15 particles with the Coulomb repulsion 1/r in a periodic 2D cell

15 identical classical particles lie in a periodic cell of area 15, which is a √3 : 2 rectangle. They and their images interact by v(r) = 1/r, in a uniform neutralizing background. Enclose e₀, the least value of the energy per particle e.

Bounds, including those on the frustration, are rounded outwards (lower ones down, upper ones up) after allowing for numerical error, which can move even a round value. Gaps come from the printed bounds.

The edges are 3.604, 4.162, and the wave exp(2πik·x) with indices (n₁ n₂) has k² = q/51.962, where q = 4n₁² + 3n₂². Take Ewald's split v = s + w with s = erfc(√π r)/r, and let a hat denote the Fourier transform. Then e = b + ½ Σ s(r) + ½ Σ m ŵ(k). The first sum is over a particle's partners and images, averaged over particles, and the second over k ≠ 0, with m = |Σ exp(2πik·x)|²/225. The constant is b = [−ŝ(0) − w(0)]/2 = −2. Both sums are nonnegative, so e₀ ≥ −2.0001.

A Bravais lattice fits if its reciprocal basis has integer indices with determinant ±15. The best found are:
basis | q | first three r (partners) | ½ Σ s | ½ Σ m ŵ | e, at most
(1 4) (3 −3) | 52, 63 | 1 (2), 1.101 (2), 1.136 (2) | 0.021303 | 0.021303 | −1.95739
(3 2) (3 −3) | 48, 63 | 0.961 (2), 1.101 (2), 1.201 (2) | 0.024064 | 0.024064 | −1.95187
(2 −3) (3 3) | 43, 63 | 0.91 (2), 1.101 (2), 1.387 (2) | 0.03061 | 0.03061 | −1.9387
(3 1) (0 5) | 39, 75 | 0.866 (2), 1.201 (2), 1.271 (2) | 0.03782 | 0.03782 | −1.9243
None of 304 numerical descents beats the first.

Following Delsarte and Yudin, move a function g(x) = Σ g_k cos(2πk·x)/15 from the first sum to the second. Both stay nonnegative if g lies below s summed over images and g_k ≥ −ŵ(k), and the bound rises by [g₀ − g(0)]/2. Linear programs find g, and Taylor bounds on boxes prove the inequality. Gaps are relative to the 0.0426 between b and the upper bound. Unused waves have g_k = 0, so their ½ Σ m ŵ is dropped, which is listed for the best trial on the same scale. The relaxed (dual) optimum can give an unused wave an impossible m ≤ −0.002, and the first with k² < 5.5 is named.
q up to | waves | lower bound | gap | dropped | violated | seconds
16 | 16 | −1.9945 | 87% | 50% | m(2 1) = −0.49 | 0.2
31 | 30 | −1.9815 | 57% | 50% | m(3 1) = −0.15 | 0.2
52 | 50 | −1.9739 | 39% | 21% | m(4 2) = −0.18 | 0.3
112 | 110 | −1.95884 | 3.4% | under 0.1% | m(2 6) = −0.27 | 0.3
172 | 158 | −1.95827 | 2.1% | under 0.1% | m(3 7) = −0.049 | 0.6
259 | 242 | −1.95826 | 2.0% | under 0.1% | m(3 9) = −0.081 | 0.97
So −1.95826 ≤ e₀ ≤ −1.95739.

Some waves of the best certificate, with m averaged over those related by symmetry (uncertified; 0 means zero within the solvers' tolerance):
indices | number | q | k | ŵ | ŵ + g_k | m, relaxed | m, trial
(0 1) | 2 | 3 | 0.240 | 2.28 | 2.26 | 0 | 0
(1 0) | 2 | 4 | 0.277 | 1.75 | 1.74 | 0 | 0
(1 1) | 4 | 7 | 0.367 | 0.974 | 0.950 | 0 | 0
(0 3) | 2 | 27 | 0.721 | 0.0982 | 0.0689 | 0 | 0
(2 2) | 4 | 28 | 0.734 | 0.0896 | 0.0528 | 0 | 0
(1 3) | 4 | 31 | 0.772 | 0.0684 | 0.0368 | 0 | 0
(3 0) | 2 | 36 | 0.832 | 0.0444 | 0.00968 | 0 | 0
(3 1) | 4 | 39 | 0.866 | 0.0345 | 0.00557 | 0 | 0
(2 3) | 4 | 43 | 0.910 | 0.0248 | 0.0021 | 0 | 0
(0 4) | 2 | 48 | 0.961 | 0.0166 | 0.0012 | 0 | 0
(3 2) | 4 | 48 | 0.961 | 0.0166 | 0 | 0.11 | 0
(1 4) | 4 | 52 | 1.000 | 0.0122 | 0 | 0.28 | 0.50
(3 3) | 4 | 63 | 1.101 | 0.00525 | 0 | 0.28 | 0.50
(2 4) | 4 | 64 | 1.110 | 0.00487 | 0 | 0.40 | 0
(4 0) | 2 | 64 | 1.110 | 0.00487 | 0 | 0.41 | 0
(4 1) | 4 | 67 | 1.136 | 0.00389 | 0 | 0.22 | 0.50
(0 5) | 2 | 75 | 1.201 | 0.00216 | 0 | 0.081 | 0
(4 2) | 4 | 76 | 1.209 | 0.00201 | 0.00013 | 0 | 0
(1 5) | 4 | 79 | 1.233 | 0.00162 | 0.0023 | 0 | 0
(3 4) | 4 | 84 | 1.271 | 0.00113 | 0.0018 | 0 | 0
Over all waves, and from unrounded values, the trial's ½ Σ (ŵ + g_k) m is under 1% of the gap, and its pairs' s − g is the rest.

The infinite triangular crystal has e = −1.96052. This cell provably frustrates it, by between 0.0022 and 0.0032 per particle.